Partition function of an Ising spin glass on a 3×3 grid with both diagonals

Spins σ = ±1 on sites a to i have H = −ΣJσσ′ over 20 bonds.
J = 1: ab, ad, ae, be, ce, cf, de, dg, eg, eh, ei, hi
J = −1: bc, bd, bf, dh, ef, fh, fi, gh
Bound ln Z at kT = 2.

Bounds are rounded outwards (lower ones down, upper ones up), and the gaps between them come from the printed numbers.

As a trial state, keep only the tree ad, ae, bc, bf, dg, ef, fh, fi. Correlations multiply along it, with t = tanh(1/2) = 0.4621, so the other bonds' J⟨σσ⟩ are: ab via ef, t³; bd via fea, −t⁴; be via f, t²; ce via bf, −t³; cf via b, t²; de via a, t²; dh via aef, −t⁴; eg via ad, t³; eh via f, t²; ei via f, t²; gh via daef, −t⁵; hi via f, t². Gibbs–Bogoliubov adds (6t² + t³ − 2t⁴ − t⁵)/T to 9 ln 2 + 8 ln cosh(1/2), so ln Z ≥ 7.833. Retuning the tree's correlations gives 8.371, with ef moving most, to −0.92.

If a random tree contains each bond with probability ρ, then H is the mean of tree models with couplings J/ρ, and convexity bounds ln Z from above. With the three trees
ad, bc, be, cf, dh, ei, gh, hi
ab, ae, bd, bf, ce, dg, eh, fi
ae, be, cf, de, ef, eg, fh, hi
equally likely, ln Z ≤ 9 ln 2 + (16/3) ln cosh(3/2) + (8/3) ln cosh(3/4) ≤ 11.490. Over all 17,745 spanning trees, ρ is the effective resistance: 137/455 on be, de, ef, eh; 34/91 on bd, bf, dh, fh; 83/195 on ae, ce, eg, ei; about 0.45 on ab, ad, bc, cf, dg, fi, gh, hi. The unrounded values give 11.361.

Any n sites can hold Σρ ≤ n − 1, and within that limit the best ρ evens out |J|/ρ. The densest part is the whole graph, with Σ|J| = 20 for eight tree bonds. So ln Z ≤ 9 ln 2 + 8 ln cosh(5/4) ≤ 11.325, whatever the signs.

Splitting Z by the relative signs of some spins merges them into one, which feels the sum of their fields. Each line bounds one branch's ln Z with its own best ρ, after any constant ΣJσσ′/T among the merged spins.
d = e: field 2a + c − f + 2g + i; 1/2 + 8 ln 2 + 7 ln cosh(15/14) ≤ 9.470
d = −e: field −2b − c + f − 2h − i; −1/2 + 8 ln 2 + 5 ln cosh(13/10) + 2 ln cosh(1/2) ≤ 8.678
d = e = f: field 2a − b + 2c + 2g − h; 7 ln 2 + 3 ln cosh(7/6) + 2 ln cosh(1) + ln cosh(1/2) ≤ 7.538
d = e = −f: field 2a + b + 2g + h + 2i; 1 + 7 ln 2 + 3 ln cosh(7/6) + 2 ln cosh(1) + ln cosh(1/2) ≤ 8.538
d = −e = f: field −3b − 3h − 2i; 7 ln 2 + 3 ln cosh(3/2) + 3 ln cosh(1/2) ≤ 7.779
d = −e = −f: field −b − 2c − h; −1 + 7 ln 2 + 2 ln cosh(1) + 4 ln cosh(1/2) ≤ 5.201
d = e = f = h: field 2a − b + 2c + g + i; −1/2 + 6 ln 2 + 3 ln cosh(7/6) + 2 ln cosh(1/2) ≤ 5.5974
d = e = f = −h: field 2a − b + 2c + 3g − i; 1/2 + 6 ln 2 + ln cosh(3/2) + 3 ln cosh(7/6) + ln cosh(1/2) ≤ 7.3327
d = e = −f = h: field 2a + b + g + 3i; 3/2 + 6 ln 2 + ln cosh(3/2) + 2 ln cosh(1) + 2 ln cosh(1/2) ≤ 7.6222
d = e = −f = −h: field 2a + b + 3g + i; 1/2 + 6 ln 2 + ln cosh(3/2) + 2 ln cosh(1) + 2 ln cosh(1/2) ≤ 6.6222
d = −e = f = h: field −3b − g − i; −3/2 + 6 ln 2 + ln cosh(3/2) + 4 ln cosh(1/2) ≤ 3.9948
d = −e = f = −h: field −3b + g − 3i; 3/2 + 6 ln 2 + 2 ln cosh(3/2) + 3 ln cosh(1/2) ≤ 7.7302
d = −e = −f = h: field −b − 2c − g + i; −3/2 + 6 ln 2 + 2 ln cosh(1) + 3 ln cosh(1/2) ≤ 3.8868
d = −e = −f = −h: field −b − 2c + g − i; −1/2 + 6 ln 2 + 2 ln cosh(1) + 3 ln cosh(1/2) ≤ 4.8868
The table sums Z over these branches and those of further splits, giving each its own retuned tree for the lower bound. The spins are picked greedily for the upper bound, in an untimed search. Gaps are relative to ln Z − 9 ln 2, which by enumeration is 2.481.
spins merged | ln Z ≥ | ln Z ≤ | gap | time
de | 8.572 | 9.844 | 51% | 0.07 s
def | 8.673 | 9.165 | 20% | 0.1 s
defh | 8.700 | 8.869 | 6.8% | 0.1 s
defhb | 8.718 | 8.719 | 0.040% | 0.03 s

Of 16 rings of 3 bonds, abd, bce, bde, cef, deh and egh are frustrated; of 29 rings of 4 bonds, 16 are frustrated. Enumeration gives the levels −12 (×4), −10 (×14), −8 (×20), −6 (×28), … and ln Z = 8.719. Bethe's choice ρ = 1 gives 8.641, which the bounds already show to be too low. At other temperatures, without branching, ln Z is bounded as follows.
T | tree ≥ | exact | reweighted ≤
8 | 6.31 | 6.40 | 6.63
4 | 6.64 | 6.90 | 7.71
1 | 13.66 | 13.85 | 20.75
1/2 | 25.42 | 25.45 | 40.70